A wire network of four cells at flux 1/4 per square

· 1 · · ·
1 1 2 3 3
1 · · 4 ·

Equal digits mark the unit squares of one cell, and thin wires follow the cells' outlines. With f = 1/4 flux quanta per square, bound the lowest eigenvalue λ of (−i d/ds − a)², where a is the vector potential along a wire and junctions are Kirchhoff. In a superconductor, λ sets the Little–Parks shift of Tc.

Bounds are rounded outwards (lower ones down, upper ones up). Percentages come from the printed bounds.

From the picture's lower left corner, the junctions are at A(2, 2), B(3, 2), C(2, 1), D(3, 1), E(4, 1). A ring of length P whose flux is δ from an integer costs at least (2πδ/P)². Share out each wire's kinetic energy among rings:

cells enclosed | wires | P | flux | level | share | share×level ≥
2 | AB AC BD CD | 4 | 1/4 | π²/64 | 1/10 | 0.0154
3 | BD BE DE | 6 | 1/2 | π²/36 | 1/10 | 0.0274
4 | DE DE′ | 4 | 1/4 | π²/64 | 1/10 | 0.0154
1, 2 | AB AC′ BD CD | 12 | 5/4 | π²/576 | 4/5 | 0.0137
1, 2, 3 | AB AC′ BE CD DE | 16 | 7/4 | π²/1024 | 1/10 | 0.0009

No wire's shares may exceed 1 in all, and each wire collects share×level from every ring through it. The phase θ is for later.

wire | cells beside it | ℓ | θ = 2πf∫x dy | share used | cost per probability
AB | 2 | 1 | 0 | 1 | 0.0154 + 0.0137 + 0.0009 = 0.0300
AC | 1, 2 | 1 | −π | 1/10 | 0.0154
AC′ | 1 | 9 | π | 9/10 | 0.0137 + 0.0009 = 0.0146
BD | 2, 3 | 1 | −3π/2 | 1 | 0.0154 + 0.0274 + 0.0137 = 0.0565
BE | 3 | 4 | −5π/2 | 1/5 | 0.0274 + 0.0009 = 0.0283
CD | 2 | 1 | 0 | 1 | 0.0154 + 0.0137 + 0.0009 = 0.0300
DE | 3, 4 | 1 | 0 | 3/10 | 0.0274 + 0.0154 + 0.0009 = 0.0437
DE′ | 4 | 3 | π/2 | 1/10 | 0.0154

The cheapest wire bounds the whole, so λ ≥ 0.0146, set by AC′. From above, London's trial state has constant modulus. If its phase winds (1, 0, 1, 0) times around the cells, its loop currents 2πj obey Kirchhoff's equations, with lengths as resistances and winding − flux as the source:

10j₁ − j₂ = 1 − 1
−j₁ + 4j₂ − j₃ = −1/4
−j₂ + 6j₃ − j₄ = 1 − 1/2
−j₃ + 4j₄ = −1/4

Thus j ≈ (−0.00467, −0.04667, 0.06797, −0.04551), and Σj×(right side) ≈ 0.05703. Times 4π², over the total length 21, this gives λ ≤ 0.1073. The windings (1, 0, 0, 0) give the next-lowest value, 0.1939.

Solving on each wire gives an exact count. The levels below k² number Σ⌊kℓ/π⌋ plus the negative pivots of the Hermitian matrix with diagonal Σ cot kℓ and off-diagonals −Σexp(iθ)/sin kℓ.

Here every kℓ is below π, so only the pivots count.

k | pivots, A to E | count
0.2323 | 7.88, 6.81, 2.70, 2.74, 0.0061 | 0
0.2324 | 7.88, 6.80, 2.70, 2.72, −0.036 | 1

The count gives 0.053963 ≤ λ ≤ 0.054010. The rings reach 27% of that upper bound, and London's exceeds it by 99%.

The three methods at this and other fields:

flux f | rings' bound, best shares | λ | London's bound | windings
1/20 | 0.0108 | 0.0168 to 0.0169 | 0.0169 | (0, 0, 0, 0)
1/10 | 0.0404 | 0.0658 to 0.0659 | 0.0676 | (0, 0, 0, 0)
1/5 | 0.0228 | 0.0591 to 0.0592 | 0.127 | (1, 0, 0, 0)
1/4 | 0.0150 | 0.053963 to 0.054010 | 0.108 | (1, 0, 1, 0)
3/10 | 0.0469 | 0.0708 to 0.0709 | 0.120 | (1, 0, 1, 0)
2/5 | 0.0470 | 0.0914 to 0.0915 | 0.168 | (2, 0, 1, 0)
1/2 | 0.0541 | 0.0691 to 0.0692 | 0.239 | (2, 0, 1, 1)